5 to 40 fermions held together by springs and Coulomb repulsion

N identical fermions move in the three-dimensional continuum at zero total momentum, with H = Σpᵢ²/2m + Σv(rᵢⱼ) over all pairs and v(r) = r² + 0.5/r. Units are ħ = m = 1. They have two spin states. Bound the bottom E of the spectrum when these hold 3 + 2, 5 + 5, 10 + 10 or 20 + 20 particles.

Bounds are rounded outwards (lower ones down, upper ones up), with each boson energy in the summary rounded up. Gaps come from the printed numbers.

Pairs. At zero total momentum H is the sum over pairs of ap² + v with a = 2/N (Hall–Post), so an even pair is above that operator's lowest even level, and an odd pair above its lowest odd one. Even pairs outnumber odd ones by at most Σ(column − row) over the Young diagram whose columns are the spin populations.
Stars. H is also half the sum, over each choice of a central particle, of the others moving independently around it in ap² + v with a = 1/(N − 1) (Lévy-Leblond). They must fill its levels by Pauli's rule. Let Fₙ be the sum of the lowest n states; labels such as 1p count the levels within a partial wave. A spin state with n particles then contributes [(N − n)Fₙ + nFₙ₋₁]/2.
Upper bounds come from determinants of oscillator orbitals, the lowest being exp(−r²/2s), filled in the order x, y, z, xx, xy, xz, yy, …. With Q quanta, their internal kinetic energy is (Q + (3/2)(N − 1))/2s, and their potential energy is a sum of Talmi integrals Iₖ, the means of v in the densities r²ᵏ exp(−r²/2s). As v is convex in r², any tangent α + λr² lies below it, and that solvable problem bounds E from the same side (envelope theory).

N = 3 + 2. At a = 2/5 the even and odd levels are at least 2.562 and 3.624. The diagram gives −2, so at least 6 of the 10 pairs are odd, and E ≥ 4 × 2.562 + 6 × 3.624 ≥ 31.99. At a = 1/4 the lowest states are at or above 2.230 (1s) and 3.015 (1p ×3), so E ≥ F₃ + 3 F₂ + F₁ = 1 × 8.260 + 3 × 5.245 + 1 × 2.230 ≥ 26.22. The determinant has Q = 3 and ⟨H⟩ = 4.5/s + (7/2)I₀ + (11/2)I₁ + I₂. At s = 0.347, I₀, I₁, … ≈ 1.718, 2.186, 2.790, so ⟨H⟩ ≈ 12.97 + 20.83 and E ≤ 33.80. The tangent at r = 1.24 has α ≈ 0.6048 and λ ≈ 0.8689, so E ≥ 10α + 9√(10λ) ≥ 32.57.

N = 5 + 5. At a = 1/5 the even and odd levels are at least 2.102 and 2.777. The diagram gives −15, so at least 30 of the 45 pairs are odd, and E ≥ 15 × 2.102 + 30 × 2.777 ≥ 114.8. At a = 1/9 the lowest states are at or above 1.840 (1s), 2.281 (1p ×3) and 2.838 (1d ×5), so E ≥ 5 F₅ + 5 F₄ = 5 × 11.521 + 5 × 8.683 ≥ 101.0. The determinant has Q = 10 and ⟨H⟩ = 11.75/s + (689/64)I₀ + (429/16)I₁ + (23/32)I₂ + (81/16)I₃ + (105/64)I₄. At s = 0.252, I₀, I₁, … ≈ 1.551, 1.790, 2.188, 2.631, 3.095, so ⟨H⟩ ≈ 46.6 + 84.7 and E ≤ 131.3. The tangent at r = 1.13 has α ≈ 0.6637 and λ ≈ 0.8267, so E ≥ 45α + 23.5√(20λ) ≥ 125.4.

N = 10 + 10. At a = 1/10 the even and odd levels are at least 1.802 and 2.210. The diagram gives −80, so at least 135 of the 190 pairs are odd, and E ≥ 55 × 1.802 + 135 × 2.210 ≥ 397.4. At a = 1/19 the lowest states are at or above 1.619 (1s), 1.861 (1p ×3), 2.201 (1d ×5) and 2.455 (2s), so E ≥ 10 F₁₀ + 10 F₉ = 10 × 20.662 + 10 × 18.207 ≥ 388.6. The determinant has Q = 30 and ⟨H⟩ = 29.25/s + (1945/64)I₀ + (1725/16)I₁ − (705/32)I₂ + (945/16)I₃ + (945/64)I₄. At s = 0.185, I₀, I₁, … ≈ 1.4825, 1.5433, 1.7897, 2.0890, 2.4119, so ⟨H⟩ ≈ 158.11 + 331.01 and E ≤ 489.2. The tangent at r = 1.05 has α ≈ 0.7143 and λ ≈ 0.7840, so E ≥ 190α + 58.5√(40λ) ≥ 463.3.

N = 20 + 20. At a = 1/20 the even and odd levels are at least 1.607 and 1.838. The diagram gives −360, so at least 570 of the 780 pairs are odd, and E ≥ 210 × 1.607 + 570 × 1.838 ≥ 1385. At a = 1/39 the lowest states are at or above 1.482 (1s), 1.609 (1p ×3), 1.809 (1d ×5), 2.049 (1f ×7), 2.057 (2s) and 2.200 (2p ×3), so E ≥ 20 F₂₀ + 20 F₁₉ = 20 × 38.354 + 20 × 36.154 ≥ 1490. The determinant has Q = 90 and ⟨H⟩ = 74.25/s + ⟨V⟩. At s = 0.135, ⟨H⟩ ≈ 550 + 1300 and E ≤ 1850. The tangent at r = 0.993 has α ≈ 0.7553 and λ ≈ 0.7447, so E ≥ 780α + 148.5√(80λ) ≥ 1735.

Summary. The first bound puts every pair in the even level. The gap is between the best lower bound and the upper one, relative to the trial state's kinetic energy.
N | no Pauli rule | parity | stars | envelope | upper bound | gap
3 + 2 | 25.62 | 31.99 | 26.22 | 32.57 | 33.80 | 9.5% (envelope)
5 + 5 | 94.5 | 114.8 | 101.0 | 125.4 | 131.3 | 13% (envelope)
10 + 10 | 342.3 | 397.4 | 388.6 | 463.3 | 489.2 | 16% (envelope)
20 + 20 | 1253 | 1385 | 1490 | 1735 | 1850 | 21% (envelope)
Subtracting the energy of a Gaussian state of as many bosons proves that antisymmetry costs at least 32.57 − 25.77 = 6.80 for N = 5, 125.4 − 95.8 = 29.6 for N = 10, 463.3 − 350.9 = 112.4 for N = 20 and 1735 − 1310 = 425 for N = 40.